Four spin-½ fermions on Haldane's sphere at 2l = 6 with Gaussian repulsion in graphene's n = 1 level, total spin 0

N = 4 spin-½ fermions share the 7 orbitals of one Landau level on a sphere, a finite shell with l = 3. That is one flux quantum below the value 2l = (5/2) N − 3 of Halperin's singlet ν = 2/5 state. With n_m the number of pairs of angular momentum 2l − m (spin triplets for odd m, singlets otherwise), and Haldane's pseudopotentials V_m as coefficients,
H = 0.353 n₀ + 0.235 n₁ + 0.154 n₂ + 0.099 n₃ + 0.064 n₄ + 0.045 n₅ + 0.036 n₆.
These are the rounded values for exp(−r²/2) in graphene's n = 1 level (equal parts of n = 0 and n = 1), with r the chord in magnetic lengths ℓ and radius √(5/2). There is no neutralizing background. Bound the lowest energy E with total spin S = 0.

Bounds are rounded outwards (lower ones down, upper ones up), and the certificate's constant down. Gaps come from the printed numbers.

The 7 numbers n_m ≥ 0 sum to 6, of which S(S + 1)/2 + 3N(N − 2)/8 = 3 are triplets. Spread evenly over the pair states they give 1.166, the mean energy of all 196 states with S = S_z = 0. The best S = 0 vector in 47 occupation states (20 ms) gives E ≤ 0.818. Gaps to the upper bound are given as shares of the 0.348 gained below that mean.

Minimizing ⟨H⟩ over mean n_m, under conditions that every state obeys, bounds E from below. The rank-k density multipole has the square G_k = 4 + 2 Σ R_k(m) n_m ≥ 0, where the 6j symbol in R_k(m) = 7(−1)^m{3 3 6−m; 3 3 k} makes it a polynomial in x = (6 − m)(7 − m)/24 − 1: R₁ = x, R₂ = (24 x² + x − 8)/15. The spin density gives G′_k = 12 + 2 (Σ_triplet − 3 Σ_singlet) R_k n_m ≥ 0.
With G₁ alone, the minimum 0.759 has n₂ = 3 and n₃ = 3, where R₁ ≈ −0.167, −0.500 and G₁ = 0.
Each row gives the bound, and the multipole that its minimum violates most (relative to its constant term), both from unrounded n_m.
conditions | E ≥ | gap | worst multipole | time
G_k, k ≤ 1 | 0.759 | 17% | all ≥ 0 | <1 ms
all G_k, G′_k | 0.759 | 17% | all ≥ 0 | <1 ms
Onsager's choice, subtracting the potential's own multipole expansion, gives 0.753 (gap 19%).

A rounded certificate for the full linear program subtracts
0.077 G₁ − 0.004 (triplets − 3)
from H, leaving the constant −0.3200 and pair energies ≥ 0.1795. So E ≥ 6·0.1795 − 0.3200 ≥ 0.757. The best trial state's excess of 0.061 over that sits, by unrounded values, in n₁ (77%) and n₆ (19%), with the other 4% in smaller terms. The unrounded certificate, which isn't printed, proves the stronger 0.759.

For cubic O, O†O + OO† has no three-body part, so it constrains the n_m too. Its positivity for O = a†a†a† (T1: 13 blocks up to 2×2, 20 ms) leaves the bound as it is. Adding O = a†a†a (T2: 19 blocks up to 7×7, 60 ms) gives 0.772 (gap 13%). In all, 0.772 ≤ E ≤ 0.818, with the lower bound from the run with T2, whose own certificate isn't printed.

The mean n_m at each optimum, and the structure factor from all the unrounded n_m (uncertified):
m | x | spread evenly | linear program | + T1, T2 | best trial
0 | 0.75 | 1.39 | 0 | 0.00 | 0.004
1 | 0.25 | 1.57 | 0 | 0.54 | 2.20
2 | −0.17 | 0.96 | 3.00 | 2.48 | 0.74
3 | −0.50 | 1.00 | 3.00 | 2.23 | 0.65
4 | −0.75 | 0.54 | 0 | 0.51 | 1.15
5 | −0.92 | 0.43 | 0 | 0.23 | 0.15
6 | −1.00 | 0.11 | 0 | 0.01 | 1.11
G_k/4 for k = 1, …, 6, linear program: 0, 0, 2.00, 1.48, 0.64, 0.82.
+ T1, T2: 0.00, 0.26, 1.61, 1.25, 0.87, 0.89.
Best trial: 0.00, 1.10, 0.18, 1.12, 0.56, 1.69.

The same conditions, spin by spin:
S | E ≥ | E ≤
0 | 0.772 | 0.818
1 | 0.773 | 0.798
2 | 0.784 | 0.785
No spin is excluded for the ground state. A Zeeman term −B S_z forces S = 2 when B > 0.012.